Weighted clusters for a compass-type model on an eight-coordinated tetragonal net, K = (1, 1)

Spins 1/2 with Pauli matrices σ = (X, Y, Z) sit on an infinite eight-coordinated tetragonal net. Its 3D cell has four sites (A1 to A4), and A2(1,0,0) is A2 shifted by (1,0,0) cells. Each cell's 16 bonds form two symmetry classes:
class 1, K₁ = 1: x-bonds A1–A2(1,0,0), A1–A4(0,1,0), A2–A3(0,1,0), A3–A4(−1,0,0); y-bonds A1–A2, A1–A4, A2–A3, A3–A4 (making sheets)
class 2, K₂ = 1: x-bonds A1–A2(1,0,1), A1–A4(0,1,−1), A2–A3(0,1,1), A3–A4(−1,0,1); y-bonds A1–A2(0,0,−1), A1–A4(0,0,1), A2–A3(0,0,−1), A3–A4(0,0,−1) (making separate nets)
H = Σ K σᵞᵢσᵞⱼ counts each bond once. Here γ is the bond's own axis. Bound the ground-state energy per site, e.

Bounds are rounded outwards (lower ones down, upper ones up), and a tiny safety margin can shift even round values. Unless stated otherwise, gaps and percentages come from the printed numbers.

Let k₁, k₂ be the means of ⟨σᵞσᵞ⟩ over each class. Then e = 2k₁ + 2k₂. A symmetry that permutes the bonds' axes permutes X, Y and Z with them, by a rotation that includes time reversal if the permutation is odd. A site's half of its bonds splits by axis into anticommuting sums, with norms (2, 2) at A1. Their squares add, so e ≥ −√(2² + 2²) ≥ −2.8285.

Any state bounds e from above. These repeat a unit along the given cell vectors, perhaps with commuting or disjoint gates on top, so that interval arithmetic can evaluate them on the infinite lattice.
optimized unit | repeated by | e ≤
four unentangled spins | (1,0,0) (0,1,0) (0,0,1) | −2 + 10⁻⁶
four spins with 16 commuting gates exp(−iθSᶻSᶻ), one a bond, in local axes | (1,0,0) (0,1,0) (0,0,1) | −2.1221
one 16-site cluster | (1,1,0) (1,0,2) (0,1,2) | −2.0658
one 16-site cluster joined by four 4-site gates | (1,1,0) (1,0,2) (0,1,2) | −2.1013

For Anderson's cluster bound, spread one cell's total couplings, 8 for k₁ and 8 for k₂, over the matching terms in a cluster, to make an operator W. Averaged over its symmetry copies, ⟨W⟩ = 4e in the ground state, so e ≥ λ/4 for its lowest eigenvalue λ. The weights can be tuned, and other terms added with weights that cancel over equivalent places, since neither changes that average. These are five of 38 clusters tried with tuned weights, each the best trade-off of bound and simplicity in its size range, except III, picked as a weaker contrast:
I, a square with two of its 20 neighbours: A1, A2, A1(0,0,1), A4(0,1,0), A3(0,1,0), A3(0,1,1)
II, a class-2 square with four of its 20 neighbours: A1, A2(0,0,−1), A3(0,1,0), A4(0,1,−1), A1(0,0,−1), A2, A3(0,1,−1), A1(−1,0,−1)
III, a square with four of its 22 neighbours: A1, A2, A1(0,0,1), A4(0,0,1), A4, A2(0,0,1), A3, A3(0,0,1)
IV, a square with six of its 22 neighbours and one further site: A1, A2, A3(0,1,0), A4(0,1,−1), A4(0,1,0), A2(0,0,−1), A1(0,0,−1), A3(0,1,−1), A2(0,0,−2), A1(0,0,1), A3(0,1,1)
V, A1 with its eight neighbours and four further sites: A1, A2, A4, A2(1,0,0), A4(0,1,0), A1(0,0,1), A1(0,0,−1), A3(1,0,0), A3(0,1,0), A2(0,0,−1), A4(0,0,1), A2(1,0,1), A4(0,1,−1)

The table has certified lower bounds on e, with the number of free weights in brackets. The gap is from a row's best bound to the best trial state's energy, relative to that energy's magnitude, 2.1221.
cluster | sites | bonds by class | equal weights | tuned weights | added pair terms | added four-site terms | gap | seconds
I | 6 | 4+4 | −2.4495 | none free | −2.4495 (4) | −2.4495 (6) | 15% | 0.2
II | 8 | 7+5 | −2.5960 | −2.4175 (10) | −2.4015 (56) | not run | 13% | 1
III | 8 | 8+4 | −4.0001 | none free | −2.7488 (1) | none free | 30% | 0.5
IV | 11 | 8+10 | −2.3687 | −2.3421 (7) | −2.3378 (64) | not run | 10% | 14
V | 13 | 12+12 | −2.3523 | −2.3209 (4) | −2.2762 (25) | not run | 7.3% | 30
On V, tuned weights close 14% of the gap from −2.3523 and added pair terms 19%. The 6 sites of I beat the 8 of III by 0.2993.

Number the sites of V from 1 to 13. Each row's terms share its weight evenly.
for | terms | equal weight | mean in a ground state of that W | tuned weight
k₁ | 1–2, 1–3, 1–4, 1–5 | 8/3 | −0.596 | 3.9
k₁ | 2–9, 3–8, 4–8, 5–9 | 8/3 | −0.539 | 3.3
k₁ | 6–11, 6–12, 7–10, 7–13 | 8/3 | −0.629 | 0.8
k₂ | 1–10, 1–11, 1–12, 1–13 | 8/3 | −0.596 | 3.9
k₂ | 2–6, 3–7, 4–7, 5–6 | 8/3 | −0.629 | 0.8
k₂ | 8–11, 8–12, 9–10, 9–13 | 8/3 | −0.539 | 3.3
Equal weights let k₂ be −0.629 on 2–6 but −0.539 on the equivalent 8–11. Tuning gives these two terms the weights 0.20 and 0.83, and both means become −0.580 in a mixture of the tuned W's lowest states. With these rounded weights, interval Cholesky factorization proves W ≥ −9.2838, so e ≥ −2.3210. The table's −2.3209 comes from a separate certificate, with the weights tuned to seven decimals.

That optimum still tells apart operators that the lattice makes equivalent. Added terms equalize the sets (a) and (b) in turn, each the best of up to four tried, using three of the 21 further free weights.
set | added terms | mean just before its turn | weight
(a) | X₁X₆, X₁X₇, Y₁Y₆, Y₁Y₇ | 0.495 | −3.1
(a) | X₃X₁₁, X₂X₁₀, Y₄Y₁₂, Y₅Y₁₃ | 0.513 | −0.3
(a) | X₄X₁₂, X₅X₁₃, Y₃Y₁₁, Y₂Y₁₀ | 0.610 | 3.4
(b) | Z₁Z₆, Z₁Z₇ | −0.038 | −1.3
(b) | Z₃Z₁₁, Z₄Z₁₂, Z₂Z₁₀, Z₅Z₁₃ | −0.018 | 1.3
The six earlier weights are now 6.7, 1.2, 0.1, 6.7, 0.1, 1.2. With this rounding, W ≥ −9.1050, so e ≥ −2.2763, a gain of 0.0447. With unrounded weights, the two steps bring 91% and 9% of the gain. The table's −2.2762 comes from a separate certificate, with all 25 free weights tuned to seven decimals.

The best lower bound is the table's entry for V with added pair terms, whose certificate isn't printed. So −2.2762 ≤ e ≤ −2.1221, which is 0.1221 to 0.2762 below the unentangled state's −2. Diagonalizing 16 sites with periods (1,1,0) (1,−1,0) (0,0,2) gives an uncertified −2.2129.
uncertified mean | optimum of cluster V | best trial state | difference × coefficient in e
k₁ | −0.5690 | −0.5305 | 0.0770
k₂ | −0.5690 | −0.5305 | 0.0770
The last column adds up to 0.1540, which differs from cluster V's gap of 0.1541 owing to rounding.

Retuning cluster IV, without added terms, at other values of K₂ gives these bounds, beside its uncertified means:
K₂ | e ≥ | k₁ | k₂
0.25 | −1.5299 | −0.66 | −0.42
0.5 | −1.7764 | −0.62 | −0.53
0.75 | −2.0534 | −0.60 | −0.57
1.25 | −2.6379 | −0.57 | −0.60
1.5 | −2.9387 | −0.56 | −0.61
2 | −3.5523 | −0.54 | −0.62
Used as a trial state at another K₂, the original ground state has energy e + (2k₂)(K₂ − 1), which can't be below that row's bound. Since e ≤ −2.1221, K₂ = 2 gives k₂ ≥ (−3.5523 + 2.1221)/2 ≥ −0.716 and K₂ = 0.25 gives k₂ ≤ (−1.5299 + 2.1221)/(−1.5) ≤ −0.394.